Weighted cluster bounds for the t–J model on the edge-centred cubic lattice at n = 1/2

Spin-½ electrons move on an infinite three-dimensional lattice with sites A, B, C and D in each cell, and the operators c are projected so that no site is doubly occupied. Each cell's bonds, with the far end's cell offset in brackets, are A–B, A–C, A–D, B–A(1,0,0), C–A(0,1,0), D–A(0,0,1). Coordination numbers are 6 for A, and 2 for B, C and D.

  H = Σ_bonds [−t T_ij + J(S_i·S_j − (1/4) n_i n_j)],

with T_ij = Σ_σ (c†_iσ c_jσ + h.c.), n_i = n_i↑ + n_i↓ and S_i the spin at i. Here t = 1 and J = 1. There are n = 1/2 electrons per site, or 2 per cell, and e is the ground-state energy per site. How well do clusters of 2 to 10 sites bound e from below?

Bounds are rounded outwards (lower ones down, upper ones up). Unless stated otherwise, gaps and percentages come from the printed numbers.

Single bonds. First write H as a sum of two-site operators h.
  6 per cell (1 = A, 2 = B): h = −T_12 + S_1·S_2 − 0.25 n_1 n_2. With N = 0 to 2 electrons the lowest levels are 0, −1 and −1.
The minima add, so e ≥ 6 × (−1)/4 = −1.5000.

Upper bounds come from trial states. Uncorrelated sites, filled at random, have energy −0.09375. A Fermi sea with one fixed spin direction on each site in a doubled cell (hardly any net spin, densities that differ by up to 0.82 on equivalent sites) gives e ≤ −0.6257. Separate rods holding 5/6 of the bonds, in matrix-product states of bond dimension 120, give e ≤ −0.8057. A gap is the distance from a lower bound to −0.8057, relative to the energy −0.09375 + 0.8057 ≈ 0.7120 gained over the uncorrelated sites.

Anderson's clusters. Averaging a ground state over the lattice's symmetries keeps its energy and gives equivalent terms equal means. The equivalent sites are B ~ C ~ D. So if a cluster operator h has the same total coefficient, for each type of term, as one cell of H − μ Σ n_i, then 4e − 2μ = ⟨h⟩, which is at least the lowest level λ of h over all sectors of particle number and Sᶻ. Each bound has its own best μ, and a cluster's means refer to a mixture of the lowest states of h with the right density. The table gives the lower bound on e when each total is shared equally, and when the shares are optimized. Sites are named by position, so B100 is site B of cell (1,0,0).
row | sites | shape | bonds | largest sector | equal weights | optimized | gap | seconds
(a) | A000 B000 C000 | path | 2 | 6 | −1.2959 | −1.2959 | 69% | <0.1
(b) | A000 B000 A100 | path | 2 | 6 | −1.3393 | −1.3393 | 75% | <0.1
(c) | A000 B000 C000 D000 | star | 3 | 12 | −1.2808 | −1.2808 | 67% | <0.1
(d) | A000 B000 C000 A010 | path | 3 | 12 | −1.3093 | −1.2703 | 65% | <0.1
(e) | B010 C100 A110 B110 C110 | star | 4 | 30 | −1.1152 | −1.1152 | 43% | <0.1
(f) | A000 B000 C000 A010 A100 | path | 4 | 30 | −1.2431 | −1.2128 | 57% | <0.1
(g) | B011 C101 D110 A111 B111 C111 | star | 5 | 90 | −1.0034 | −1.0034 | 28% | <0.1
(h) | A000 B000 C000 D000 A001 A010 | tree | 5 | 90 | −1.2040 | −1.1359 | 46% | 0.1
(i) | B011 C101 D110 A111 B111 C111 D111 | star | 6 | 210 | −0.9210 | −0.9210 | 16% | 0.1
(j) | A000 B000 C000 A010 B010 A100 C100 A110 | 8-ring | 8 | 560 | −1.1264 | −1.1264 | 45% | 0.2
(k) | A011 B011 C101 D110 A111 B111 C111 D111 | tree | 7 | 560 | −0.9975 | −0.9207 | 16% | 0.7
(l) | A000 B000 C000 D000 A001 B001 A100 D100 A101 | 8-ring, one dangling site | 9 | 1680 | −1.1300 | −1.1062 | 42% | 1
(m) | A011 B011 C101 D110 A111 B111 C111 D111 A211 | tree | 8 | 1680 | −1.0421 | −0.9205 | 16% | 2
(n) | A001 B001 C001 D010 A011 B011 D011 A101 C101 A111 | 8-ring, two dangling sites | 10 | 4200 | −1.1266 | −1.0635 | 36% | 6
(o) | A011 B011 A101 C101 A110 D110 A111 B111 C111 D111 | tree | 9 | 4200 | −1.0736 | −0.9203 | 16% | 11
With equal weights (d), (h), (j), (k), (l), (m), (n) and (o) each lose to some smaller cluster. Optimized, (k) with 8 sites beats every equal-weight row. At equal size, optimized (k) beats (j), (m) beats (l) and (o) beats (n) despite having fewer bonds.

Number the sites as listed, from 1. Row (d) has bonds 12 13 34. Its optimized weights, at μ = −0.5, round to
  h = −1.95 T_12 − 2.44 T_13 − 1.61 T_34 + 1.83 S_1·S_2 + 2.08 S_1·S_3 + 2.09 S_3·S_4 − 0.68 n_1 n_2 − 0.23 n_1 n_3 − 0.59 n_3 n_4 + 0.43 n_1 + 0.07 n_4 + 0.22 n_2 + 1.28 n_3.
With 0, 1, 2, … electrons the lowest levels are about 0.00, −2.76, −4.081, −4.081, −2.70. The proved minimum gives e ≥ [−4.0813 − 0.5 × 2]/4 ≥ −1.2704. A separate certificate, not shown, has less rounded coefficients, and its own minimum over all particle numbers gives −1.2703.

Row (f) has bonds 12 13 25 34. Its optimized weights, at μ = −0.93, round to
  h = −4.08(T_12 + T_13)/2 − 1.92(T_25 + T_34)/2 + 3.25(S_1·S_2 + S_1·S_3)/2 + 2.75(S_2·S_5 + S_3·S_4)/2 − 0.89(n_1 n_2 + n_1 n_3)/2 − 0.61(n_2 n_5 + n_3 n_4)/2 + 0.18 n_1 + 0.75(n_4 + n_5)/2 + 2.79(n_2 + n_3)/2.
The levels are about 0.00, −2.30, −2.990, −2.991, −2.56, −0.63. The proved minimum gives e ≥ [−2.9912 − 0.93 × 2]/4 = −1.2128.

Row (h) has bonds 12 13 14 36 45. Its optimized weights, at μ = −0.66, round to
  h = −1.14 T_12 − 3.37(T_13 + T_14)/2 − 1.49(T_36 + T_45)/2 + 0.22 S_1·S_2 + 3.08(S_1·S_3 + S_1·S_4)/2 + 2.7(S_3·S_6 + S_4·S_5)/2 − 0.12 n_1 n_2 − 0.48(n_1 n_3 + n_1 n_4)/2 − 0.9(n_3 n_6 + n_4 n_5)/2 − 0.09 n_1 + 0.75(n_5 + n_6)/2 − 0.19 n_2 + 2.17(n_3 + n_4)/2.
The levels are about 0.00, −2.40, −3.15, −3.224, −3.222, −3.15, −1.70. The proved minimum gives e ≥ [−3.2237 − 0.66 × 2]/4 ≥ −1.1360. A separate certificate with less rounded coefficients gives −1.1359.

Row (k) has bonds 12 25 35 45 56 57 58. In its certificate, at μ = 0.02, h is the sum over rows of the coefficient times the average of the operators.
operators | equal share | mean at equal shares (uncertified) | optimized coefficient, rounded
T_ij, total −6:
  T_12 | 1/7 | 0.02 | −0.01
  T_25 | 1/7 | 0.21 | −1.03
  T_35, T_45, T_56, T_57, T_58 | 5/7 | 0.54 | −4.96
S_i·S_j, total 6:
  S_1·S_2 | 1/7 | −0.72 | 0.01
  S_2·S_5 | 1/7 | −0.06 | 0.98
  S_3·S_5, S_4·S_5, S_5·S_6, S_5·S_7, S_5·S_8 | 5/7 | −0.08 | 5.01
n_i n_j, total −1.5:
  n_1 n_2 | 1/7 | 0.97 | −0.03
  n_2 n_5 | 1/7 | 0.58 | −0.3
  n_3 n_5, n_4 n_5, n_5 n_6, n_5 n_7, n_5 n_8 | 5/7 | 0.13 | −1.17
n_i on A, total −0.02:
  n_1 | 1/2 | 1.00 | 0.01
  n_5 | 1/2 | 0.61 | −0.03
n_i on B, C and D, total −0.06:
  n_2 | 1/6 | 0.97 | 0.04
  n_3, n_4, n_6, n_7, n_8 | 5/6 | 0.28 | −0.1
The levels are about 0.00, −2.47, −3.724, −3.724, −3.724, −3.723, −3.719, −3.715, −3.58. The proved minimum gives e ≥ [−3.7244 + 0.02 × 2]/4 = −0.9211. A separate certificate with less rounded coefficients gives −0.9207. Equal weights let ⟨n_1 n_2⟩ exceed ⟨n_3 n_5⟩ by 0.84, and the optimum brings both to about 0.25.

Reweighting (k) gains 0.0768, or 40% of its gap at equal weights. By the unrounded bounds of separate runs, reweighting only n_i n_j gives 35% of that gain, only T_ij gives 32%, only n_i gives 19% and only S_i·S_j gives 15%. Reweighting all but n_i n_j gives over 99%, all but T_ij gives 83%, all but n_i gives over 99% and all but S_i·S_j gives 89%.

The gap 0.1150 of (k) splits among the terms of H by the difference of their uncertified means:
term | coefficient per site | mean in the bound | in the best trial state | part of the gap
T_ij | −1.5 | 0.472 | 0.388 | 0.126
S_i·S_j | 1.5 | −0.080 | −0.083 | −0.005
n_i n_j | −0.375 | 0.247 | 0.262 | −0.006

Result: −0.9203 ≤ e ≤ −0.8057, a gap of 16%. The lower bound comes from row (o), by a separate certificate that is not shown. The best mean-field energy found, −0.6257, is too high by 0.1800 to 0.2946.